Closed-walk bounds for the Γ-matrix Kitaev model on the maple-leaf lattice, K = (1, 1, 1)

Spins 3/2, each with five anticommuting Hermitian matrices Γ that square to 1, sit on the infinite maple-leaf lattice (3⁴.6). Its 2D cell has six sites (A1 to A6), and A4(0,−1) is A4 shifted by (0,−1) cells. Each cell's 15 bonds form three symmetry classes:
class 1, K₁ = 1: A1–A2, A1–A5, A2–A5, A3–A4, A3–A6, A4–A6 (making triangles)
class 2, K₂ = 1: A1–A4(0,−1), A2–A6, A3–A5(−1,0) (making dimers)
class 3, K₃ = 1: A1–A3(1,0), A1–A6(0,−1), A2–A3, A2–A4(0,−1), A4–A5(−1,0), A5–A6 (making hexagons)
A site uses a different Γ for each of its bonds in H = Σ K ΓᵢΓⱼ. Bound the ground-state energy per site, e, without assuming a flux sector.

Bounds are rounded outwards (lower ones down, upper ones up). Gaps come from the printed bounds.

Kitaev's mapping turns H into free Majorana fermions with conserved bond signs uᵢⱼ = −uⱼᵢ = ±1. For the best signs, e = −⟨|ε|⟩/2, averaged over the eigenvalues ε of Mᵢⱼ = iKuᵢⱼ. Row sums show |ε| ≤ 5. The moments μₙ = ⟨εⁿ⟩ count closed walks, and odd loops cancel against their reverses. Let w₁, w₂, w₃, w₄, w₅, w₆, w₇ be the mean product of iu around these loops, from −1 (π flux) to 1:
w₁: A1–A2–A6–A5, six squares a cell
w₂: A2–A3–A6–A5, three squares a cell
w₃: A1–A5–A6–A3–A2–A4(0,−1), six hexagons a cell
w₄: A1–A2–A3–A6–A5–A3(1,0), six hexagons a cell
w₅: A1–A2–A3–A4–A6–A5, three hexagons a cell
w₆: A1–A3(1,0)–A5–A6–A2–A4(0,−1), two hexagons a cell
w₇: A1–A3(1,0)–A2(1,0)–A4(1,−1)–A5(0,−1)–A6(0,−1), one hexagon a cell
With ΣK² = 5 at A1,
  μ₂ = 5
  μ₄ = 45 + 8w₁ + 4w₂
  μ₆ = 477 + 180w₁ + 90w₂ + 12w₃ + 12w₄ + 6w₅ + 4w₆ + 2w₇
  μ₈ = 5481 + 3152w₁ + 1584w₂ + 368w₃ + 368w₄ + 184w₅ + 112w₆ + 64w₇ + 376v
where −1 ≤ v ≤ 1 averages the 105 further loops a cell that 8 steps can trace.

Cauchy–Schwarz gives e ≥ −√μ₂/2 ≥ −1.1181. An even polynomial that touches t = |ε| from above at 3/2 and 3 uses more:
  8019 + 6075t² − 432t⁴ + 16t⁶ − 13122t = (2t − 3)²(t − 3)²(99 + 36t + 4t²) ≥ 0.
Averaging gives 13122⟨|ε|⟩ ≤ 26586 − 576w₁ − 288w₂ + 192w₃ + 192w₄ + 96w₅ + 64w₆ + 32w₇, which is at most 28026, at w₁ = −1, w₂ = −1, w₃ = 1, w₄ = 1, w₅ = 1, w₆ = 1 and w₇ = 1. So e ≥ −173/162 > −1.0680.

For a trial sector, take u = 1 along each bond as listed, but −1 on A1–A4(0,−1), A3–A5(−1,0) and A5–A6, repeated in every cell. Then w₁ = −1, w₂ = −1, w₃ = 1, w₄ = 1, w₅ = 1, w₆ = 1 and w₇ = 1, and this sector has μ₄ = 33 and μ₆ = 243. Hölder's inequality gives e ≤ −√(μ₂³/μ₄)/2 ≤ −0.9731, and polynomials under |ε| of degree 8 and 60 give −1.0405 and −1.0618. An uncertified band sum is −1.0619.

Any even polynomial above |ε| on [0, 5] bounds e from below once every loop is given its worst flux. A linear program picks one of each degree, and Sturm's theorem checks it. The last two columns describe the uncertified optimum, and like the gap they use the loop relations.
degree | loop types | e ≥ | with loop relations | relative gap to −1.0618 | touches at t | w₁, w₂, w₃, w₄
2 | 0 | −1.1181 | −1.1181 | 5.3% | 2.2 | –
4 | 2 | −1.1004 | −1.1004 | 3.6% | 2.1, 5.0 | −1, −1
6 | 7 | −1.0663 | −1.0663 | 0.42% | 1.4, 2.8 | −1, −1, 1, 1
8 | 26 | −1.0663 | −1.0653 | 0.33% | 1.4, 2.8, 5.0 | −1, −1, 1, 1
10 | 188 | −1.0663 | −1.0625 | 0.066% | 1.3, 2.5, 3.0 | −0.99, −0.99, 1, 1
The 4514 loop relations at degree 10 are among the linear inequalities that follow when two loops' signs fix that of a third.

The best lower bound is the table's entry for degree 10 with loop relations, from a separate polynomial that isn't printed. So −1.0625 ≤ e ≤ −1.0618. At degree 10 with the loop relations, w₁ ≥ −0.96 would force e ≥ −1.0614, so over 98% of those squares have π flux; and w₂ ≥ −0.96 would force e ≥ −1.0616, so over 98% of those squares have π flux; and w₃ ≤ 0.96 would force e ≥ −1.0617, so over 98% of those hexagons have zero flux. Only w₁, w₂ and w₃ were tested in this way.